A copper complex with 13 nuclei, in a field

An electron spin 1/2 has H = 200 Sᶻ + Σ A S·I (model values, MHz) with 1 × ⁶³Cu (I = 3/2, A = 60), 4 × ¹⁴N (I = 1, A = 40), 4 × ³⁵Cl (I = 3/2, A = 10) and 4 × ³⁵Cl (I = 3/2, A = −2). Bound the lowest energy E at M = Sᶻ + Σ Iᶻ = −7, 0 and 5.

Bounds are rounded outwards (lower ones down, upper ones up), and the pieces' minima and the coefficients in Hψ/ψ are rounded down. Gains and percentages come from the printed bounds.

A star of bonds has no sign problem, so by Perron–Frobenius each group's total spin K is maximal in the lowest state, K = (3/2, 4, 6, 6). Give each a piece A S·K + βSᶻ − μm, with m = Sᶻ + Kᶻ. These sum to H − μM if Σβ = 200 + 3μ, and then E ≥ μM + the sum of their minima. Their lower Breit–Rabi levels are −A/4 − μm − ½√(A²(K+½)² + 2Aβm + β²), or AK/2 ± β/2 − μm in the stretched states m = ±(K+½). With μ = 0, β = (128, 65, 7, 0) gives E ≥ −122.406 − 127.074 − 38.011 − 6.000 = −293.491 at every M.

Barta's bound is E ≥ min Hψ/ψ for any ψ > 0, with the off-diagonal elements made negative. View a group as 2K qubits with n up, and take ψ = Π zⁿ. To the diagonal energy, flip-flops add −Σ|A|z(2K − n)/2 with the electron up, and −Σ|A|n/(2z) with it down.

M = −7. The basis state Sᶻ = −1/2, Kᶻ = (3/2, 4, −6, −6) gives E ≤ −(200 + 60×3/2 + 40×4 − 10×6 + 2×6)/2 = −201. With μ = −7 the minima are:
  A = 60, β = 31, at m = 1: −15 + 7 − ½√(120² + 3720 + 31²) ≥ −77.067
  A = 40, β = 79, at m = 3/2: −10 + 10.5 − ½√(180² + 9480 + 79²) ≥ −109.183
  A = 10, β = 86, at m = −9/2: −2.5 − 31.5 − ½√(65² − 7740 + 86²) ≥ −65.149
  A = −2, β = −17, at m = −13/2 (stretched): −6 + 8.5 − 45.5 ≥ −43.000
So E ≥ −77.067 − 109.183 − 65.149 − 43.000 + 49 = −245.399. With z = (1.3, 1.3, 0.16, 0.027), Hψ/ψ is at least:
  electron up, Σn = 10: −383.924 + 69n₁ + 46n₂ + 5.8n₃ − 0.973n₄, least at (0, 0, 0, 10): −393.654
  electron down, Σn = 11: 49 − 53.077n₁ − 35.385n₂ − 36.25n₃ − 36.038n₄, least at (3, 0, 8, 0): −400.231
So E ≥ −400.231 by Barta. Diagonalizing 432 states certifies [−219.71, −219.70], with ⟨Kᶻ⟩ ≈ (1.20, 3.02, −4.83, −5.99).

M = 0. The basis state Sᶻ = −1/2, Kᶻ = (3/2, 4, 1, −6) gives E ≤ −(200 + 60×3/2 + 40×4 + 10×1 + 2×6)/2 = −236. With μ = −3.6 the minima are:
  A = 60, β = 86, at m = 1: −15 + 3.6 − ½√(120² + 10320 + 86²) ≥ −101.005
  A = 40, β = 37.2, at m = 7/2: −10 + 12.6 − ½√(180² + 10416 + 37.2²) ≥ −102.519
  A = 10, β = 79, at m = 3/2: −2.5 + 5.4 − ½√(65² + 2370 + 79²) ≥ −53.749
  A = −2, β = −13, at m = −11/2: 0.5 − 19.8 − ½√(13² − 286 + 13²) ≥ −22.906
So E ≥ −101.005 − 102.519 − 53.749 − 22.906 = −280.179. With z = (1.4, 1.4, 1.4, 1), Hψ/ψ is at least:
  electron up, Σn = 17: −495 + 72n₁ + 48n₂ + 12n₃, least at (0, 0, 5, 12): −435
  electron down, Σn = 18: 49 − 51.429n₁ − 34.286n₂ − 8.572n₃, least at (3, 8, 7, 0): −439.579
So E ≥ −439.579 by Barta. Diagonalizing 764 states certifies [−254.35, −254.34], with ⟨Kᶻ⟩ ≈ (1.38, 3.65, 1.41, −5.99).

M = 5. The basis state Sᶻ = −1/2, Kᶻ = (3/2, 4, 6, −6) gives E ≤ −(200 + 60×3/2 + 40×4 + 10×6 + 2×6)/2 = −261. With μ = −1 the minima are:
  A = 60, β = 126, at m = 1: −15 + 1 − ½√(120² + 15120 + 126²) ≥ −120.532
  A = 40, β = 62, at m = 7/2: −10 + 3.5 − ½√(180² + 17360 + 62²) ≥ −122.263
  A = 10, β = 16, at m = 11/2: −2.5 + 5.5 − ½√(65² + 1760 + 16²) ≥ −36.500
  A = −2, β = −7, at m = −13/2 (stretched): −6 + 3.5 − 6.5 ≥ −9.000
So E ≥ −120.532 − 122.263 − 36.500 − 9.000 − 5 = −293.295. With z = (1.55, 1.55, 3.81, 1), Hψ/ψ is at least:
  electron up, Σn = 22: −677.1 + 76.5n₁ + 51n₂ + 24.05n₃, least at (0, 0, 10, 12): −436.6
  electron down, Σn = 23: 49 − 49.355n₁ − 32.904n₂ − 6.313n₃, least at (3, 8, 12, 0): −438.053
So E ≥ −438.053 by Barta. Diagonalizing 574 states certifies [−273.1742, −273.1741], with ⟨Kᶻ⟩ ≈ (1.49, 3.99, 6.00, −6.00).

Each bound's distance from the upper end of E's enclosure, relative to that end's gain below the basis state. The last two bounds optimize a log ψ that is quadratic in the n's:
M | gain | pieces | Barta | quadratic, lower | quadratic, upper
−7 | 18.7 | 137% | 965% | −226.17 (35%) | −219.37 (1.8%)
0 | 18.34 | 141% | 1010% | −263.77 (51%) | −254.09 (1.4%)
5 | 12.1741 | 165% | 1354% | −280.02 (56%) | −273.1740 (<0.01%)